BC₂¹⁶⁺ as a scalene triangle: a two-sided bound from Temple's inequality, with the next level bounded by Sturmians

An electron moves around these fixed nuclei, with positions (x, y, z) in bohr:
  1: charge 5 at (−0.21, 0.06, 0)
  2: charge 6 at (−0.01, −0.12, 0)
  3: charge 6 at (0.12, 0.09, 0)
E is the ground-state energy. In atomic units, without the constant repulsion between the nuclei, H = −∇²/2 + V, where V is the sum over the nuclei of −(charge)/(distance from the nucleus). Write Δ for ∇².
A variational calculation with many Gaussians gives E ≈ −64.20 (computed). It guides the search, but the proof does not rely on it. The task is to bound E from both sides, without a basis set. Proved bounds are rounded outwards at each step, and the window comes from the printed bounds.

Let E₁ be the next level among states that are even in z, as the lowest one is. On these states (H − E)(H − E₁) ≥ 0, as no level lies between. For a trial state with mean ⟨H⟩ < E₁ and variance σ² = ⟨H²⟩ − ⟨H⟩², that gives
  ⟨H⟩ − σ²/(E₁ − ⟨H⟩) ≤ E ≤ ⟨H⟩ (Temple's inequality).
E₁ may be replaced by a proved lower bound that is still above ⟨H⟩, but not by a variational estimate, which is too high. So first bound E₁ from below.

Let T = (k² − ∇²)/2. By the Birman–Schwinger principle, H has as many levels below −k²/2 as −kT⁻¹V has eigenvalues above k. For one nucleus of charge Z, that operator's eigenvalues are Z/n, and its eigenfunctions are the Sturmians of shell n, which are hydrogen-like orbitals that all have the exponent k. Keep the shells n ≤ N on each nucleus, and raise its other eigenvalues to Z/(N + 1). In the inner product ⟨f|T|g⟩, that gives
  −kT⁻¹V ≤ C + F,
where the number C is the sum of Z/(N + 1) over the nuclei, and F is the sum of Z(1/n − 1/(N + 1)) times the projection on each shell that is kept. F has finite rank, so its eigenvalues are those of a small matrix of the Sturmians' overlaps. These are polynomials times exponentials, such as (1 + kR) exp(−kR) for two 1s Sturmians a distance R apart. If C plus F's second largest eigenvalue on these states is at most k, then E₁ ≥ −k²/2. Each step tries one more shell on each group of nuclei, up to N = 3, and keeps the best if it gains enough. Here are the smallest such k, rounded up, as shells are added, where N is listed for the groups of nuclei {1}, {2} and {3}:
  N | size of the matrix | C | k | F's two largest eigenvalues | −k²/2, rounded down
  1, 1, 1 | 3 | 8.500 | 10.9 | 4.027, 2.388 | −60
  2, 1, 1 | 6 | 7.667 | 10.6 | 4.574, 2.901 | −57
  1, 2, 1 | 6 | 7.500 | 10.3 | 5.007, 2.795 | −54 (kept)
  1, 1, 2 | 6 | 7.500 | 10.6 | 4.874, 3.018 | −57
  2, 2, 1 | 9 | 6.667 | 9.81 | 5.684, 3.136 | −49 (kept)
  1, 3, 1 | 12 | 7.000 | 10.3 | 5.472, 3.219 | −54
  1, 2, 2 | 9 | 6.500 | 9.89 | 5.909, 3.389 | −49
  3, 2, 1 | 15 | 6.250 | 9.76 | 6.068, 3.505 | −48
  2, 3, 1 | 15 | 6.167 | 9.66 | 6.209, 3.490 | −47
  2, 2, 2 | 12 | 5.667 | 9.24 | 6.709, 3.564 | −43 (kept)
  3, 2, 2 | 18 | 5.250 | 9.11 | 7.141, 3.856 | −42
  2, 3, 2 | 18 | 5.167 | 9.1 | 7.247, 3.932 | −42 (kept)
  2, 2, 3 | 18 | 5.167 | 9.17 | 7.210, 3.996 | −43
One more step, not shown, raises the bound by less than 5% of its distance from the computed E, so it is not kept. At k = 9.1, the condition was verified in interval arithmetic, which proves E₁ ≥ −42.

Terms that are alike share a coefficient, and are written as sums:
  Σ is over all the nuclei
  Σ_A is over nucleus 1
  Σ_B is over nucleus 2
  Σ_C is over nucleus 3
  Σ_K is over the pair (1, 2), 0.27 apart
  Σ_L is over the pair (2, 3), 0.25 apart
  Σ_M is over the pair (1, 3), 0.33 apart
  Σ_T is over the triple (1, 2, 3)
Inside a sum, a, b and d are the electron's distances from the first, second and third nucleus. So |∇a| = 1 and Δa = 2/a, and c = ∇a·∇b is the cosine of the angle between the directions to the two nuclei. Also r² = x² + y² + z².

Now take ψ = P, with P a combination of Slater-like functions, so that Hψ = VP − ΔP/2. The variance is the mean square of Hψ/ψ − ⟨H⟩, the deviation of the local energy. The tables of regions show where that is large, but do not steer the search. Each round scans a fixed list of functions, with exponents and constants sized from the variational calculation, skipping any that are nearly combinations of those in use. Of the candidates that do not raise ⟨H⟩ too far, it keeps the one that gives the least σ². The others shown are sampled afterwards, favouring a low σ² or ⟨H⟩ but leaving out near-ties with the one kept. These rounds are only computed, and the last state is then treated rigorously.

Using the computed E, draw an exponent at random near 0.9√(−2E), and round it. Start with equal orbitals on all the nuclei, P = Σ(exp(−9.7a)).
Then ⟨H⟩ ≈ −61.6 and σ² ≈ 630. Temple's correction is about 630/20 ≈ 32.

Round 1. The variance comes from these regions:
  region | probability | share of σ² | mean deviation there
  within 0.1 of nucleus 1 | 9% | 48% | 33
  within 0.1 of nucleus 2 | 10% | 16% | 6
  within 0.1 of nucleus 3 | 9% | 20% | 14
  in between | 67% | 16% | −7
  over 0.3 from every nucleus | 5% | under 0.5% | 0.7
Some of the candidates have these Laplacians:
  f = exp(−15√(0.1 + r²)), Δf = (225r²/(0.1 + r²) + 15r²/((0.1 + r²)√(0.1 + r²)) − 45/√(0.1 + r²)) exp(−15√(0.1 + r²)).
  f = Σ_M(b exp(−9.7a)), Δf = Σ_M((2/b − 19.4b/a + 94.09b − 19.4c) exp(−9.7a)).
  f = Σ_M(exp(−9.7a − 4.85b)), Δf = Σ_M((−19.4/a − 9.7/b + 23.5225(5 + 4c)) exp(−9.7a − 4.85b)).
  f = exp(−9.7√(0.03 + r²)), Δf = (94.09r²/(0.03 + r²) + 9.7r²/((0.03 + r²)√(0.03 + r²)) − 29.1/√(0.03 + r²)) exp(−9.7√(0.03 + r²)).
With the coefficients that minimize σ² for each of the 90 candidates, the results include:
  function | its coefficient | ⟨H⟩ | σ²
  exp(−15√(0.1 + r²)) | 94 | −63.92 | 58.5
  Σ_M(b exp(−9.7a)) | −1.7 | −62.56 | 487
  Σ_T(exp(−3.3a − 3.3b − 3.3d)) | 7.6 | −63.69 | 34.2
  Σ_M(exp(−9.7a − 4.85b)) | −0.60 | −61.65 | 620
  exp(−9.7√(0.03 + r²)) | 4.5 | −63.82 | 59.1
Keep Σ_T(exp(−3.3a − 3.3b − 3.3d)). Rounded, P = Σ(exp(−9.7a)) + 8 Σ_T(exp(−3.3a − 3.3b − 3.3d)).
Then ⟨H⟩ ≈ −63.7 and σ² ≈ 34. Temple's correction is about 34/22 ≈ 1.5.

Round 2. The variance comes from these regions:
  region | probability | share of σ² | mean deviation there
  within 0.1 of nucleus 1 | 7% | 40% | 10
  within 0.1 of nucleus 2 | 9% | 29% | −8
  within 0.1 of nucleus 3 | 7% | 8% | −5
  in between | 72% | 21% | 0.4
  over 0.3 from every nucleus | 5% | 2% | 3.3
Some of the candidates have these Laplacians:
  f = Σ_K((a − b) exp(−9.7a)), Δf = Σ_K((2/a − 19.4(a − b)/a − 2/b + 19.4(c − 1) + 94.09(a − b)) exp(−9.7a)).
  f = Σ_M(exp(−9.7a)/(0.5 + b)), Δf = Σ_M((−19.4/(a(0.5 + b)) + 94.09/(0.5 + b) − 2/(b(0.5 + b)²) + 19.4c/(0.5 + b)² + 2/(0.5 + b)³) exp(−9.7a)).
  f = Σ_B(exp(−30a)), Δf = Σ_B((900 − 60/a) exp(−30a)).
  f = Σ_K((b² − a²) exp(−30b)), Δf = Σ_K((60a²/b − 180b − 900a² + 120ac + 900b²) exp(−30b)).
  f = Σ_M(exp(−7.76a − 1.94b)), Δf = Σ_M((−15.52/a − 3.88/b + 3.7636(17 + 8c)) exp(−7.76a − 1.94b)).
With the coefficients that minimize σ² for each of the 89 candidates, the results include:
  function | its coefficient | ⟨H⟩ | σ²
  Σ_K((a − b) exp(−9.7a)) | 1.3 | −63.94 | 14.9
  Σ_M(exp(−9.7a)/(0.5 + b)) | −0.49 | −64.08 | 7.83
  Σ_B(exp(−30a)) | 0.099 | −63.70 | 30.7
  Σ_K((b² − a²) exp(−30b)) | −1.3 | −63.70 | 30.8
  Σ_M(exp(−7.76a − 1.94b)) | −1.4 | −64.14 | 6.86
  Σ_T(abd exp(−3.3a − 3.3b − 3.3d)) | no gain (meaning under about 1%)
Keep Σ_M(exp(−7.76a − 1.94b)). Rounded, P = Σ(exp(−9.7a)) + 6.6 Σ_T(exp(−3.3a − 3.3b − 3.3d)) − 1.4 Σ_M(exp(−7.76a − 1.94b)).
Then ⟨H⟩ ≈ −64.14 and σ² ≈ 6.9. Temple's correction is about 6.9/22 ≈ 0.31.

Round 3. The variance comes from these regions:
  region | probability | share of σ² | mean deviation there
  within 0.1 of nucleus 1 | 4% | 12% | −1.4
  within 0.1 of nucleus 2 | 11% | 14% | −1.9
  within 0.1 of nucleus 3 | 9% | 16% | −0.3
  in between | 71% | 48% | 0.2
  over 0.3 from every nucleus | 5% | 10% | 3.4
Some of the candidates have these Laplacians:
  f = x exp(−9.7√(0.03 + r²))/(0.03 + r²), Δf = (−48.5x/((0.03 + r²)√(0.03 + r²)) − 10x/(0.03 + r²)² + 94.09r²x/(0.03 + r²)² + 48.5r²x/((0.03 + r²)²√(0.03 + r²)) + 8r²x/(0.03 + r²)³) exp(−9.7√(0.03 + r²)).
  f = Σ_B(a³ exp(−9.7a)), Δf = Σ_B((12a − 77.6a² + 94.09a³) exp(−9.7a)).
  f = Σ_B(exp(−9.7a)/(0.5 + a)), Δf = Σ_B((−19.4/(a(0.5 + a)) + 94.09/(0.5 + a) − 2/(a(0.5 + a)²) + 19.4/(0.5 + a)² + 2/(0.5 + a)³) exp(−9.7a)).
  f = Σ_A(exp(−9.7a)/(0.2 + a)), Δf = Σ_A((−19.4/(a(0.2 + a)) + 94.09/(0.2 + a) − 2/(a(0.2 + a)²) + 19.4/(0.2 + a)² + 2/(0.2 + a)³) exp(−9.7a)).
  f = Σ_L(exp(−7.76a − 1.94b)), Δf = Σ_L((−15.52/a − 3.88/b + 3.7636(17 + 8c)) exp(−7.76a − 1.94b)).
  f = Σ_A(a exp(−9.7a)), Δf = Σ_A((2/a − 38.8 + 94.09a) exp(−9.7a)).
With the coefficients that minimize σ² for each of the 88 candidates, the results include:
  function | its coefficient | ⟨H⟩ | σ²
  x exp(−9.7√(0.03 + r²))/(0.03 + r²) | 0.13 | −64.155 | 5.05
  Σ_B(a³ exp(−9.7a)) | −5.3 | −64.160 | 6.32
  Σ_B(exp(−9.7a)/(0.5 + a)) | 0.048 | −64.144 | 6.27
  Σ_A(exp(−9.7a)/(0.2 + a)) | −0.017 | −64.134 | 6.39
  Σ_L(exp(−7.76a − 1.94b)) | 0.42 | −64.153 | 5.26
  Σ_A(a exp(−9.7a)) | 0.26 | −64.135 | 6.71
Keep x exp(−9.7√(0.03 + r²))/(0.03 + r²). Rounded, P = Σ(exp(−9.7a)) + 6.7 Σ_T(exp(−3.3a − 3.3b − 3.3d)) − 1.4 Σ_M(exp(−7.76a − 1.94b)) + 0.1x exp(−9.7√(0.03 + r²))/(0.03 + r²).
Then ⟨H⟩ ≈ −64.15 and σ² ≈ 5.1. Temple's correction is about 5.1/22 ≈ 0.23.

Round 4. The variance comes from these regions:
  region | probability | share of σ² | mean deviation there
  within 0.1 of nucleus 1 | 4% | 19% | −1.4
  within 0.1 of nucleus 2 | 11% | 18% | −2.1
  within 0.1 of nucleus 3 | 9% | 11% | 0.2
  in between | 71% | 39% | 0.1
  over 0.3 from every nucleus | 5% | 13% | 3.4
Some of the candidates have these Laplacians:
  f = Σ_L((b − a) exp(−9.7b)), Δf = Σ_L((−2/a + 2/b − 19.4(b − a)/b + 19.4(c − 1) + 94.09(b − a)) exp(−9.7b)).
  f = Σ_M((a − b) exp(−9.7a)), Δf = Σ_M((2/a − 19.4(a − b)/a − 2/b + 19.4(c − 1) + 94.09(a − b)) exp(−9.7a)).
With the coefficients that minimize σ² for each of the 87 candidates, the results include:
  function | its coefficient | ⟨H⟩ | σ²
  Σ_L((b − a) exp(−9.7b)) | 0.21 | −64.161 | 4.75
  Σ_B(a³ exp(−9.7a)) | −5.8 | −64.173 | 4.40
  y² exp(−9.7√(0.03 + r²))/(0.03 + r²) | 0.35 | −64.153 | 4.75
  Σ_M((a − b) exp(−9.7a)) | 0.46 | −64.150 | 3.95
Keep Σ_M((a − b) exp(−9.7a)). Rounded, P = Σ(exp(−9.7a)) + 6 Σ_T(exp(−3.3a − 3.3b − 3.3d)) − Σ_M(exp(−7.76a − 1.94b)) + 0.16x exp(−9.7√(0.03 + r²))/(0.03 + r²) + 0.5 Σ_M((a − b) exp(−9.7a)).
Then ⟨H⟩ ≈ −64.15 and σ² ≈ 4.0. Temple's correction is about 4.0/22 ≈ 0.18.

Round 5. The variance comes from these regions:
  region | probability | share of σ² | mean deviation there
  within 0.1 of nucleus 1 | 4% | 3% | −1.1
  within 0.1 of nucleus 2 | 11% | 22% | −2.5
  within 0.1 of nucleus 3 | 9% | 19% | 0.7
  in between | 71% | 38% | 0.1
  over 0.3 from every nucleus | 5% | 18% | 3.5
Some of the candidates have these Laplacians:
  f = x exp(−15√(0.1 + r²)), Δf = (225r²x/(0.1 + r²) + 15r²x/((0.1 + r²)√(0.1 + r²)) − 75x/√(0.1 + r²)) exp(−15√(0.1 + r²)).
  f = Σ_L(a exp(−9.7b)), Δf = Σ_L((2/a − 19.4a/b + 94.09a − 19.4c) exp(−9.7b)).
  f = Σ_A(exp(−15a)), Δf = Σ_A((225 − 30/a) exp(−15a)).
With the coefficients that minimize σ² for each of the 86 candidates, the results include:
  function | its coefficient | ⟨H⟩ | σ²
  x exp(−15√(0.1 + r²)) | 24 | −64.146 | 3.84
  Σ_L(exp(−7.76a − 1.94b)) | 0.31 | −64.166 | 3.03
  Σ_L(a exp(−9.7b)) | −0.40 | −64.169 | 3.25
  Σ_A(exp(−15a)) | no gain
Keep Σ_L(exp(−7.76a − 1.94b)). Rounded, P = Σ(exp(−9.7a)) + 6 Σ_T(exp(−3.3a − 3.3b − 3.3d)) − 0.9 Σ_M(exp(−7.76a − 1.94b)) + 0.14x exp(−9.7√(0.03 + r²))/(0.03 + r²) + 0.5 Σ_M((a − b) exp(−9.7a)) + 0.3 Σ_L(exp(−7.76a − 1.94b)).
Then ⟨H⟩ ≈ −64.17 and σ² ≈ 3.1. Temple's correction is about 3.1/22 ≈ 0.14.

Round 6. The variance comes from these regions:
  region | probability | share of σ² | mean deviation there
  within 0.1 of nucleus 1 | 4% | 4% | −1.0
  within 0.1 of nucleus 2 | 11% | 19% | −0.9
  within 0.1 of nucleus 3 | 9% | 14% | −0.8
  in between | 71% | 39% | within ±0.05
  over 0.3 from every nucleus | 5% | 24% | 3.5
Some of the candidates have these Laplacians:
  f = Σ_C(exp(−9.7a)/(0.2 + a)), Δf = Σ_C((−19.4/(a(0.2 + a)) + 94.09/(0.2 + a) − 2/(a(0.2 + a)²) + 19.4/(0.2 + a)² + 2/(0.2 + a)³) exp(−9.7a)).
With the coefficients that minimize σ² for each of the 85 candidates, the results include:
  function | its coefficient | ⟨H⟩ | σ²
  Σ_M(exp(−9.7a − 4.85b)) | no gain
  Σ_B(a³ exp(−9.7a)) | −7.3 | −64.186 | 2.09
  Σ_C(exp(−9.7a)/(0.2 + a)) | no gain
Keep Σ_B(a³ exp(−9.7a)). Rounded, P = Σ(exp(−9.7a)) + 6 Σ_T(exp(−3.3a − 3.3b − 3.3d)) − 0.85 Σ_M(exp(−7.76a − 1.94b)) + 0.15x exp(−9.7√(0.03 + r²))/(0.03 + r²) + 0.54 Σ_M((a − b) exp(−9.7a)) + 0.3 Σ_L(exp(−7.76a − 1.94b)) − 7 Σ_B(a³ exp(−9.7a)).
Then ⟨H⟩ ≈ −64.187 and σ² ≈ 2.1. Temple's correction is about 2.1/22 ≈ 0.095.

Round 7. The variance comes from these regions:
  region | probability | share of σ² | mean deviation there
  within 0.1 of nucleus 1 | 4% | 5% | −0.3
  within 0.1 of nucleus 2 | 11% | 22% | −0.5
  within 0.1 of nucleus 3 | 9% | 20% | −0.4
  in between | 71% | 45% | 0.1
  over 0.3 from every nucleus | 5% | 8% | 0.9
Some of the candidates have these Laplacians:
  f = r² exp(−9.7√(0.03 + r²)), Δf = (6 + 94.09r⁴/(0.03 + r²) + 9.7r⁴/((0.03 + r²)√(0.03 + r²)) − 67.9r²/√(0.03 + r²)) exp(−9.7√(0.03 + r²)).
  f = Σ_L(exp(−9.7a)/(0.5 + b)), Δf = Σ_L((−19.4/(a(0.5 + b)) + 94.09/(0.5 + b) − 2/(b(0.5 + b)²) + 19.4c/(0.5 + b)² + 2/(0.5 + b)³) exp(−9.7a)).
  f = x² exp(−15√(0.03 + r²)), Δf = (2 + 225r²x²/(0.03 + r²) + 15r²x²/((0.03 + r²)√(0.03 + r²)) − 105x²/√(0.03 + r²)) exp(−15√(0.03 + r²)).
  f = Σ_M((a² − b²) exp(−30a)), Δf = Σ_M((−180a + 60b²/a + 900a² − 900b² + 120bc) exp(−30a)).
  f = Σ_K((a + b)² exp(−4.85a − 4.85b)), Δf = Σ_K((4(a + b)/a − 9.7(a + b)²/a + 4(a + b)/b − 9.7(a + b)²/b + 4(1 + c) − 38.8(1 + c)(a + b) + 47.045(1 + c)(a + b)²) exp(−4.85a − 4.85b)).
  f = Σ_K(exp(−7.5a − 7.5b)), Δf = Σ_K((−15/a − 15/b + 112.5(1 + c)) exp(−7.5a − 7.5b)).
With the coefficients that minimize σ² for each of the 84 candidates, the results include:
  function | its coefficient | ⟨H⟩ | σ²
  r² exp(−9.7√(0.03 + r²)) | 1.6 | −64.185 | 2.05
  Σ_L(exp(−9.7a)/(0.5 + b)) | −0.27 | −64.189 | 1.65
  x² exp(−15√(0.03 + r²)) | 34 | −64.191 | 1.52
  Σ_M((a² − b²) exp(−30a)) | 0.22 | −64.187 | 1.96
  Σ_K((a + b)² exp(−4.85a − 4.85b)) | no gain
  Σ_K(exp(−7.5a − 7.5b)) | no gain
Keep x² exp(−15√(0.03 + r²)). Rounded, P = Σ(exp(−9.7a)) + 6.2 Σ_T(exp(−3.3a − 3.3b − 3.3d)) − 0.95 Σ_M(exp(−7.76a − 1.94b)) + 0.14x exp(−9.7√(0.03 + r²))/(0.03 + r²) + 0.4 Σ_M((a − b) exp(−9.7a)) + 0.34 Σ_L(exp(−7.76a − 1.94b)) − 8 Σ_B(a³ exp(−9.7a)) + 30x² exp(−15√(0.03 + r²)).
Then ⟨H⟩ ≈ −64.191 and σ² ≈ 1.6. Temple's correction is about 1.6/22 ≈ 0.073.
One more round still finds a gain, but only seven rounds were planned, so stop here.

For the last state kept, integration with interval arithmetic on boxes, with separate bounds at the nuclei and far away, gives −64.1968 ≤ ⟨H⟩ ≤ −64.1853 and σ² ≤ 1.58. Temple's correction is at most 1.58/22.1 ≤ 0.0715, which proves −64.2683 ≤ E ≤ −64.1853, a window of 0.083.